Lower bounds from spin-reflection positivity for a C₁₂H₁₀ non-Kekulé diradical with one square and one hexagon in the Hubbard model

The molecule is C₁₂H₁₀, with the SMILES [CH2]C=CC1=Cc2cc([CH2])ccc21. Its 12 carbons, numbered in that order, have one π orbital each, and the 13 bonds are 1–2–…–9, 10–11–12, 4–12, 6–12 and 8–10. The Hamiltonian is H = −t Σ hᵢⱼ + U Σ nᵢ↑nᵢ↓, where hᵢⱼ = Σσ (c†ᵢσ cⱼσ + h.c.) hops along a bond. Here t = 1 and U = 2, so energies are in units of t.

E(M) is the lowest energy of this finite lattice model with 12 π electrons and Sᶻ = M, that is, with total spin at least M. We certify these energies and the spin gap.

Bounds are rounded outwards (lower ones down, upper ones up), unless marked ≈. Differences and percentages come from the printed numbers, and errors marked < are rounded up.

Atoms 1, 3, 5, 7, 9, 10 and 12 form one sublattice, against five in the other, and we start from half the difference, M = 1. Exchange particles and holes for the down spins, with a sign on one sublattice. A state becomes a 792×792 matrix W, indexed by the occupations a of seven up electrons and b of seven down holes. H acts as L(W) = TW + WT + D∘W, where T is the spinless hopping, ∘ multiplies entries, and D(a, b) = 14 − 2a·b. The cross term is minus a Gram matrix.

Replacing a Hermitian W by |W| can't raise that term and changes no other, so some lowest state has W₀ ⪰ 0 (Lieb). If W ≻ 0 and L(W) ⪰ eW, then E(1) tr(W₀W) = tr(W₀L(W)) ≥ e tr(W₀W). This matrix form of Barta's bound needs only 792×792 factorizations for 627,264 amplitudes. The Hückel levels are ±2.455, ±1.815, ±1.414, ±1.134, ±0.626 and 0 (twice). W = 1 has L(W) = 2T, so the lowest seven give e ≈ 2×(−7.444) = −14.888. The best determinant found gives −9.45835 and a converged Lanczos vector −10.09212. Errors below are measured from the latter, as shares of the correlation energy between the two, 0.63377.

The matrix exp(−βT) is a projected spin-density-wave state, and multiplying its entries by exp(−gD), a Gutzwiller factor, keeps it positive. With tr W² = 1 and δ = 10⁻⁷ added to the diagonal, the largest e and the Rayleigh quotient bracket E(1) (a dash is below −100):

β | g = 0 | g = 0.05 | g = 0.1 | g = 0.2 | g = 0.3
0.3 | [−12.0, −6.2] | [−12.2, −5.9] | [−12.3, −5.5] | [−12.7, −4.7] | [−13.0, −4.0]
0.5 | [−11.05, −8.1] | [−11.2, −7.9] | [−11.4, −7.5] | [−11.8, −6.8] | [−12.2, −5.9]
0.7 | [−27, −8.9] | [−11.5, −8.8] | [−10.84, −8.7] | [−11.3, −8.1] | [−11.7, −7.3]
1.5 | [–, −9.40] | [−45, −9.65] | [−19.7, −9.79] | [−10.79, −9.75] | [−10.93, −9.34]
3 | [–, −9.29] | [−61, −9.62] | [−32, −9.84] | [−23, −9.98] | [−18.4, −9.73]
10 | [–, −9.21] | [–, −9.55] | [–, −9.78] | [−92, −9.95] | [−84, −9.73]

The best lower bound here, at β = 1.5 and g = 0.2, errs by 110%, and the best upper bound, at β = 3 and g = 0.2, by 18%. The latter state's own lower bound is worse than that of W = 1. Lanczos vectors grown from W = 1 needn't be positive, so δ is tuned for their lower bounds.

steps | least eigenvalue of W | δ | E(1) ≥ | error | E(1) ≤ | error
4 | −0.04 | 0.1 | −12.29 | 347% | −7.952 | 338%
8 | −0.01 | 0.1 | −10.85 | 120% | −9.732 | 57%
12 | −0.01 | 0.1 | −12.36 | 358% | −10.040 | 8.2%
16 | −0.003 | 0.1 | −12.47 | 375% | −10.0873 | 0.76%
24 | −10⁻⁴ | 0.001 | −10.96 | 137% | −10.09203 | 0.014%
32 | −6×10⁻⁶ | 10⁻⁴ | −10.131 | 6.1% | −10.09212 | <0.002%

After 93 Lanczos steps, W's eigenvalues begin 0.912, 0.207, 0.150, 0.137 and 0.129, and three of the 792 are below 10⁻⁷. With δ = 10⁻⁹ it proves −10.09213 ≤ E(1) ≤ −10.09212, in 8.3 s. Other sectors go the same way.

M | size of W | free electrons | E(M) ≥ | E(M) ≤ | E(M) − E(M − 1)
0 | 924 | −14.888 | −10.0922 | −10.0921 | –
1 | 792 | −14.888 | −10.0922 | −10.0921 | [−0.0001, 0.0001]
2 | 495 | −13.636 | −9.2308 | −9.2307 | [0.8613, 0.8615]
3 | 220 | −11.368 | −7.7009 | −7.7008 | [1.5298, 1.5300]
4 | 66 | −8.540 | −5.7990 | −5.7989 | [1.9018, 1.9020]
5 | 12 | −4.910 | −3.3609 | −3.3608 | [2.4380, 2.4382]
6 | 1 | 0.000 | 0.0000 | 0.0000 | [3.3608, 3.3609]

So E(1) belongs to a triplet, no state lies more than 0.0001 below it, and the lowest state of higher spin is 0.8613 to 0.8615 above it, against 1.252 for free electrons.